Contact forces on a line: energy bounds for ABC with masses 4 : 6 : 3

Particles on a continuous line, at zero total momentum, have H = Σpᵢ²/2mᵢ − Σgᵢⱼ δ(xᵢ − xⱼ), with ħ = 1, masses m_A = 4, m_B = 6 and m_C = 3, and couplings g_AC = 2, g_BC = 3 and g_AB = 1, 2 or 5. Bound the bottom E of the spectrum of ABC, and test its stability.

Bounds given as decimals are rounded outwards (lower ones down, upper ones up), and decimal values of ε down. Percentages come from the printed numbers.

Pairs. If the kinetic energy is shared out as Σaᵢⱼpᵢⱼ², with pᵢⱼ conjugate to xᵢ − xⱼ, each attractive pair contributes at least −g²/4a. With μ the reduced mass, the naive a = 1/(4μ) drops the pairs' overall motion, and Hall and Post's a = (mᵢ + mⱼ)/(2μΣm) does not. Their optimized version also mixes spectators' momenta into each pᵢⱼ (particles are numbered alphabetically). Percentages are gaps to the best upper bound, relative to its size.
For g_AB = 1, the attractive pairs AB, AC and BC get a = (5/48, 7/48, 1/8) and E ≥ −12/5 − 48/7 − 18 = −954/35 (61%), or a = (25/156, 49/312, 9/52) and E ≥ −39/25 − 312/49 − 13 ≥ −20.93 (23%). With p₁₂ = (p₁ − p₂)/2 − (5/26)p₃, p₁₃ = (p₁ − p₃)/2 − (1/7)p₂ and p₂₃ = (p₂ − p₃)/2 + (1/18)p₁, the shares can be a = (0.09042, 0.1809, 0.2183), rounded down, and E ≥ −18.60 (9.6%).
For g_AB = 2, the attractive pairs AB, AC and BC get a = (5/48, 7/48, 1/8) and E ≥ −48/5 − 48/7 − 18 = −1206/35 (53%), or a = (25/156, 49/312, 9/52) and E ≥ −156/25 − 312/49 − 13 ≥ −25.61 (14%). With p₁₂ = (p₁ − p₂)/2 − (2/13)p₃, p₁₃ = (p₁ − p₃)/2 − (1/32)p₂ and p₂₃ = (p₂ − p₃)/2 + (1/8)p₁, the shares can be a = (0.1364, 0.1554, 0.1995), rounded down, and E ≥ −25.05 (11%).
For g_AB = 5, the attractive pairs AB, AC and BC get a = (5/48, 7/48, 1/8) and E ≥ −60 − 48/7 − 18 = −594/7 (66%), or a = (25/156, 49/312, 9/52) and E ≥ −39 − 312/49 − 13 = −2860/49 (14%). With p₁₂ = (p₁ − p₂)/2 − (1/9)p₃, p₁₃ = (p₁ − p₃)/2 + (9/40)p₂ and p₂₃ = (p₂ − p₃)/2 + (11/36)p₁, the shares can be a = (0.19354, 0.11557, 0.15998), rounded down, and E ≥ −55.02 (7.6%).

Orderings. Cut space into the orderings of the particles, and split each contact's g into shares y and y′ for the two orderings that meet there. In one ordering, give the particles numbers u that step up by y from left to right. Completing the squares |∂ᵢΨ + 2mᵢuᵢΨ|², with Σmu shifted to 0, absorbs those shares and leaves the energy ε = −2[Σmu² − (Σmu)²/Σm], so E ≥ min ε. One choice is y = g/2. Another is Barta's, 2mᵢuᵢ = −∂ᵢ ln ψ for ψ = exp(−Σκᵢⱼ|xᵢ − xⱼ|) with κ = μg, and then ε is ψ's local energy. Mirror images are counted together.
For g_AB = 1, κ = 12/5 (AB), 24/7 (AC) and 6 (BC).
ordering | ε for y = g/2 | 2mu from ψ | its ε
ABC | −189/13 | −204/35, −18/5, 66/7 | −141/7
ACB | −405/13 | −204/35, −18/7, 42/5 | −393/35
BAC | −9 | −42/5, −36/35, 66/7 | −729/35
Halving is limited by ACB, where u = (0, 1, 5/2) and E ≥ −2[81/2 − 18²/13] = −405/13 (84%). Barta's choice is limited by BAC, and gives E ≥ −729/35 (23%).
For g_AB = 2, κ = 24/5 (AB), 24/7 (AC) and 6 (BC).
ordering | ε for y = g/2 | 2mu from ψ | its ε
ABC | −279/13 | −288/35, −6/5, 66/7 | −117/5
ACB | −405/13 | −288/35, −18/7, 54/5 | −135/7
BAC | −216/13 | −54/5, 48/35, 66/7 | −867/35
Halving is limited by ACB, where u = (0, 1, 5/2) and E ≥ −2[81/2 − 18²/13] = −405/13 (39%). Barta's choice is limited by BAC, and gives E ≥ −867/35 (10%).
For g_AB = 5, κ = 12 (AB), 24/7 (AC) and 6 (BC).
ordering | ε for y = g/2 | 2mu from ψ | its ε
ABC | −765/13 | −108/7, 6, 66/7 | −333/7
ACB | −405/13 | −108/7, −18/7, 18 | −405/7
BAC | −765/13 | −18, 60/7, 66/7 | −51
Halving is limited by ABC, where u = (0, 5/2, 4) and E ≥ −2[171/2 − 27²/13] = −765/13 (15%). Barta's choice is limited by ACB, and gives E ≥ −405/7 (13%).

Best shares. Maximizing min ε, with y + y′ ≥ g at each contact, is a convex problem, whose solution is rounded here. The last column compares its multipliers with the orderings' probabilities in the best one-term trial state shown below, each rounded so that they add up to 1. For g_AB = 1:
ordering | y | ε | probability
ABC | 0.464, 1.681 | −17.12 | 0.388 / 0.369
ACB | 0.475, 1.319 | −17.12 | 0.325 / 0.369
BAC | 0.536, 1.525 | −17.12 | 0.287 / 0.262
So E ≥ −17.12 (0.88%, 0.06 s).
For g_AB = 2:
ordering | y | ε | probability
ABC | 0.955, 1.599 | −22.50 | 0.387 / 0.383
ACB | 0.693, 1.401 | −22.52 | 0.305 / 0.321
BAC | 1.045, 1.307 | −22.51 | 0.308 / 0.296
So E ≥ −22.52, and with six decimals in y, E ≥ −22.502 (0.13%, 0.01 s).
For g_AB = 5:
ordering | y | ε | probability
ABC | 2.473, 1.185 | −51.18 | 0.404 / 0.420
ACB | 1.409, 1.815 | −51.17 | 0.239 / 0.220
BAC | 2.527, 0.591 | −51.15 | 0.357 / 0.360
So E ≥ −51.18, and with six decimals in y, E ≥ −51.162 (0.074%, 0.02 s).

Upper bounds. The state exp(−Σ c × gap between neighbours) is continuous if each rate c depends only on the two groups that the gap separates, and an ordering then has weight Π1/c, as does its mirror image.
For g_AB = 1, ψ has c = 204/35 (A|BC), 42/5 (B|AC) and 66/7 (C|AB), and the weighted mean of its ε gives E ≤ −16.75. Rates (6.3, 8.9, 8.9) give −16.90, and a sum of six such terms gives −16.97 (0.5 s).
For g_AB = 2, ψ has c = 288/35 (A|BC), 54/5 (B|AC) and 66/7 (C|AB), and the weighted mean of its ε gives E ≤ −22.43. Rates (8.5, 11, 9.2) give −22.457, and a sum of six such terms gives −22.473 (0.5 s).
For g_AB = 5, ψ has c = 108/7 (A|BC), 18 (B|AC) and 66/7 (C|AB), and the weighted mean of its ε gives E ≤ −51.06. A sum of six such terms gives −51.124 (0.7 s).

Result. The same method bounds the fragments, whose energies are the break-up thresholds. For g_AB = 1, −17.12 ≤ E ≤ −16.97. The thresholds obey E(BC) ≥ −9, E(AC) ≥ −24/7 and E(AB) ≥ −6/5, so ABC is stable by at least 7.9. For g_AB = 2, −22.502 ≤ E ≤ −22.473. The thresholds obey E(BC) ≥ −9, E(AB) ≥ −24/5 and E(AC) ≥ −24/7, so ABC is stable by at least 13. For g_AB = 5, −51.162 ≤ E ≤ −51.124. The thresholds obey E(AB) ≥ −30, E(BC) ≥ −9 and E(AC) ≥ −24/7, so ABC is stable by at least 21.